A sum of squares for an interacting p-wave superconductor on an open chain of three sites

The c are fermion operators, and n = c†c. The number of particles is free. Enclose the lowest eigenvalue E₀ of
  (a) H = −n₁n₂ − n₂n₃ + (2c₂c₁ + 2c₃c₂ − 3c†₁c₂ − 3c†₂c₃ + h.c.)
  (b) H = −n₁n₂ − n₂n₃ + (2c₂c₁ + 2c₃c₂ − 2c†₁c₂ − 2c†₂c₃ + h.c.)

Bounds are rounded outwards (lower ones down, upper ones up). Unless stated otherwise, percentages come from the rounded numbers as printed.

(a) The aim is to write the energy as a constant plus squares A†A, whose means cannot be negative. H is unchanged by complex conjugation. Average the ground state over the group that this generates, and write ≃ between operators that then have equal means. Then H ≃ 4c₂c₁ + 4c₃c₂ − 6c†₁c₂ − 6c†₂c₃ − n₁n₂ − n₂n₃. Take
  A₁ = 9c₁ − 8c₂ + 2c₃ + 9c†₁ + 8c†₂ + 2c†₃ − 4n₂c₁ − 4n₂c₃ − 2n₂c†₃
    A₁†A₁ = 149 − 4n₂ − 56n₁n₂ + 4n₂n₃ + (112c₂c₁ − 144c†₁c₂ − 16c†₂c₃ + 18n₂c₃c₁ − 10n₂c†₁c₃ + h.c.) ≃ 149 − 4n₂ + 224c₂c₁ − 288c†₁c₂ − 32c†₂c₃ − 56n₁n₂ + 4n₂n₃ + 36n₂c₃c₁ − 20n₂c†₁c₃
  A₂ = 8c†₂ − n₂c₁ − 6n₂c₃ + 8n₂c†₃
    A₂†A₂ = 64 + n₁n₂ − 28n₂n₃ − (8c₂c₁ − 48c₃c₂ + 64c†₂c₃ + 8n₂c₃c₁ − 6n₂c†₁c₃ + h.c.) ≃ 64 − 16c₂c₁ + 96c₃c₂ − 128c†₂c₃ + n₁n₂ − 28n₂n₃ − 16n₂c₃c₁ + 12n₂c†₁c₃
Let W = A₁†A₁ + 2A₂†A₂, and compare it with the energy term by term:
operator | coefficient in W | in 48H
c†₁c₂ | −288 | −288
c†₂c₃ | −32 + 2·(−128) = −288 | −288
c₂c₁ | 224 + 2·(−16) = 192 | 192
c₃c₂ | 2·96 = 192 | 192
n₁n₂ | −56 + 2 = −54 | −48
n₂n₃ | 4 + 2·(−28) = −52 | −48
n₂c†₁c₃ | −20 + 2·12 = 4 | 0
n₂c₃c₁ | 36 + 2·(−16) = 4 | 0
n₂ | −4 | 0
1 | 149 + 2·64 = 277 | 0
So 48H ≃ W − 277 + 4n₂ + 6n₁n₂ + 4n₂n₃ − 4n₂c₃c₁ − 4n₂c†₁c₃. As ⟨W⟩ ≥ 0 and products of n's have means in [0, 1] and the other terms in [−½, ½], E₀ ≥ (−277 − 2 − 2)/48 = −281/48 ≥ −5.8542.

For an upper bound, take the state (unnormalized; a ket lists its sites' occupations, and its own creation operators stand in the order of those sites):
  2|000⟩ − 3|110⟩ − 3|101⟩ − 3|011⟩ on sites 1, 2 and 3, with ⟨c†₁c₂⟩ = ⟨c†₂c₃⟩ = ⟨n₁n₂⟩ = ⟨n₂n₃⟩ = 9/31, ⟨c₂c₁⟩ = ⟨c₃c₂⟩ = −6/31
This gives −12·(9/31) = −108/31 from the hopping, 8·(−6/31) = −48/31 from the pairing and −2·(9/31) = −18/31 from the interaction. So ⟨H⟩ = −174/31 ≤ −5.6129.

Hence −5.8542 ≤ E₀ ≤ −5.6129, a gap of 4.8% of the energy that the trial state gains by hopping and pairing (5.032). Numerically (uncertified) E₀ ≈ −5.6235, so the lower bound has 96% of the slack. Of the unrounded lower bound's slack in the ground state, in shares rounded to add up, the squares in turn hold 5%, 4%, and the leftover terms 91%.

(b) Average as before. Then H ≃ 4c₂c₁ + 4c₃c₂ − 4c†₁c₂ − 4c†₂c₃ − n₁n₂ − n₂n₃. Take
  A₁ = 4c₁ + 7c₂ − 10c₃ − 4c†₁ + 15c†₂ + 10c†₃ − 4n₂c₁ + 4n₂c†₁ + 4n₂c†₃ + 2n₃c₂ − 3n₃c†₂
    A₁†A₁ = 341 − 96n₂ − 81n₃ + 17n₂n₃ + (28c₂c₁ + 240c₃c₂ + 28c†₁c₂ − 238c†₂c₃ + 8n₃c₂c₁ + 8n₃c†₁c₂ + h.c.) ≃ 341 − 96n₂ − 81n₃ + 56c₂c₁ + 480c₃c₂ + 56c†₁c₂ − 476c†₂c₃ + 17n₂n₃ + 16n₃c₂c₁ + 16n₃c†₁c₂
  A₂ = 9c₁ − 11c₂ + 9c†₁ + 12c†₂ + 5n₂c†₁ + 4n₃c₂ + 3n₃c†₂
    A₂†A₂ = 225 + 92n₂ + 81n₃ − 115n₁n₂ − 153n₂n₃ + (207c₂c₁ − 267c†₁c₂ − 9n₃c₂c₁ − 6n₃c†₁c₂ + h.c.) ≃ 225 + 92n₂ + 81n₃ + 414c₂c₁ − 534c†₁c₂ − 115n₁n₂ − 153n₂n₃ − 18n₃c₂c₁ − 12n₃c†₁c₂
Let W = A₁†A₁ + A₂†A₂:
operator | in W | in 120H
c†₁c₂ | 56 − 534 = −478 | −480
c†₂c₃ | −476 | −480
c₂c₁ | 56 + 414 = 470 | 480
c₃c₂ | 480 | 480
n₁n₂ | −115 | −120
n₂n₃ | 17 − 153 = −136 | −120
n₂ | −96 + 92 = −4 | 0
n₃ | −81 + 81 = 0 | 0
n₃c†₁c₂ | 16 − 12 = 4 | 0
n₃c₂c₁ | 16 − 18 = −2 | 0
1 | 341 + 225 = 566 | 0
So 120H ≃ W − 566 + 4n₂ + 10c₂c₁ − 2c†₁c₂ − 4c†₂c₃ − 5n₁n₂ + 16n₂n₃ + 2n₃c₂c₁ − 4n₃c†₁c₂. Thus E₀ ≥ (−566 − 5 − 1 − 2 − 5 − 1 − 2)/120 = −4.85.

For an upper bound, take the state:
  2|100⟩ + 2|010⟩ + 2|001⟩ − 3|111⟩ on sites 1, 2 and 3, with ⟨c†₁c₂⟩ = ⟨c†₂c₃⟩ = 4/21, ⟨c₂c₁⟩ = ⟨c₃c₂⟩ = −2/7, ⟨n₁n₂⟩ = ⟨n₂n₃⟩ = 3/7
This gives −8·(4/21) = −32/21 from the hopping, 8·(−2/7) = −16/7 from the pairing and −2·(3/7) = −6/7 from the interaction. So ⟨H⟩ = −14/3 ≤ −4.6666.

Hence −4.85 ≤ E₀ ≤ −4.6666, a gap of 4.8% of the energy that the trial state gains by hopping and pairing (3.810). Numerically E₀ ≈ −4.6858, so the lower bound has 90% of the slack. The squares hold under 1%, 5%, and the leftover terms 95%.